A one-dimensional atom ABC with contact forces

The real line holds one particle A of mass 3 and charge −1, one particle B of mass 2 and charge 1 and a fixed centre C of charge 1. H = Σpᵢ²/2mᵢ + Σgᵢⱼδ(xᵢ − xⱼ) over three pairs (ħ = 1), with the charges' products g(AB) = −1, g(AC) = −1 and g(BC) = 1. Is ABC stable, and where is the bottom E of its spectrum?

Decimal bounds, including those on the margin of stability, are rounded outwards (lower ones down, upper ones up). Percentages come from the printed bounds.

A pair of reduced mass μ has the cusp exp(−κ|x|), with κ = −μg: κ(AB) = 1 × 6/5 = 6/5, κ(AC) = 1 × 3 = 3 and κ(BC) = −1 × 2 = −2. So AB is bound at −½ × 6/5 × 1 = −3/5 and AC is bound at −½ × 3 × 1 = −3/2.

Share each particle's kinetic energy equally among its attractive pairs (two for A, one for B), which then have reduced masses μ(AB) = 3/2 and μ(AC) = 6. Dropping the BC repulsion leaves E ≥ −Σμg²/2 = −15/4 = −3.7500.

Barta: E is at least the least Hψ/ψ of any positive ψ. The product ψ of the three cusps cancels every δ, and decays in each gap at the rate a = Σκ of the pairs spanning it. With vᵢ = −∂ᵢ ln ψ/mᵢ, the three orderings up to reflection have
ordering | a | v | Hψ/ψ = −Σ½mv²
ABC | 21/5, 1 | −7/5, 8/5, 0 | −147/50 − 64/25 = −11/2
ACB | 21/5, −4/5 | −7/5, 0, −2/5 | −147/50 − 4/25 = −31/10
BAC | −4/5, 1 | 2/5, −3/5, 0 | −4/25 − 27/50 = −7/10
The least value, in ABC, proves E ≥ −11/2 = −5.5000. The rate between B and AC is −4/5, so ψ is not normalizable and is no trial state.

The v need not be a gradient. Squaring ∂ᵢ + mᵢvᵢ proves E ≥ −max Σ½mv² whenever the separation speeds of two neighbours, before and after their exchange, add up to at least −2g: 2 for AB, 2 for AC and −2 for BC. The centre C keeps v = 0. The optimum rounds to this, with v reversed and negated in mirror images.
ordering | v | Σ½mv²
ABC | −0.74, 1.1, 0 | 2.0314
ACB | −1.16, 0, 0 | 2.0184
BAC | −1, −0.84, 0 | 2.0584
In ACB, for instance, AC has 1.16 + 0.84 = 2 with CAB and CB has 0 − 1.1 = −1.1 with ABC. Hence E ≥ −2.0584.

For an upper bound, let the rate in a gap depend freely on the two groups that it separates: a = 3.2 for A–BC, 0.1 for B–AC and 2.9 for C–AB.
ordering | probability, rounded to sum to 1 | v | Σ½mv² | contacts Σga
ABC | 0.0161 | −16/15, 0.15, 0 | 1.729 | −3.2 + 2.9 = −0.3
ACB | 0.4678 | −16/15, 0, 0.05 | 1.709 | −3.2 + 0.1 = −3.1
BAC | 0.5161 | −0.05, −14/15, 0 | 1.309 | −0.1 − 2.9 = −3
The unrounded entries give E ≤ −1.5001, and sums of 3, 8 and 24 such functions give −1.5193, −1.5641 and −1.5805 (0.72 s).

Against E ≤ −1.5805, relative gaps are 137% for shared kinetic energy, 248% for Barta and 29% for the unrounded v, whose bound is −2.0346 (8 ms). Dropping the BC repulsion lowers that to −2.326. Uncertified, the optimum's multipliers (and the trial state) give probability 0.314 (0.475) to BAC, 0.404 (0.446) to ACB and 0.282 (0.079) to ABC, while ⟨δ⟩ is 1.25 (0.55) for AB, 2.82 (2.87) for AC and under 0.01 (0.26) for BC.

Thresholds are −3/2 for B + AC, −3/5 for C + AB and 0 for A + BC. So ABC is stable, by at least 0.0805 and at most 0.5346, against B + AC.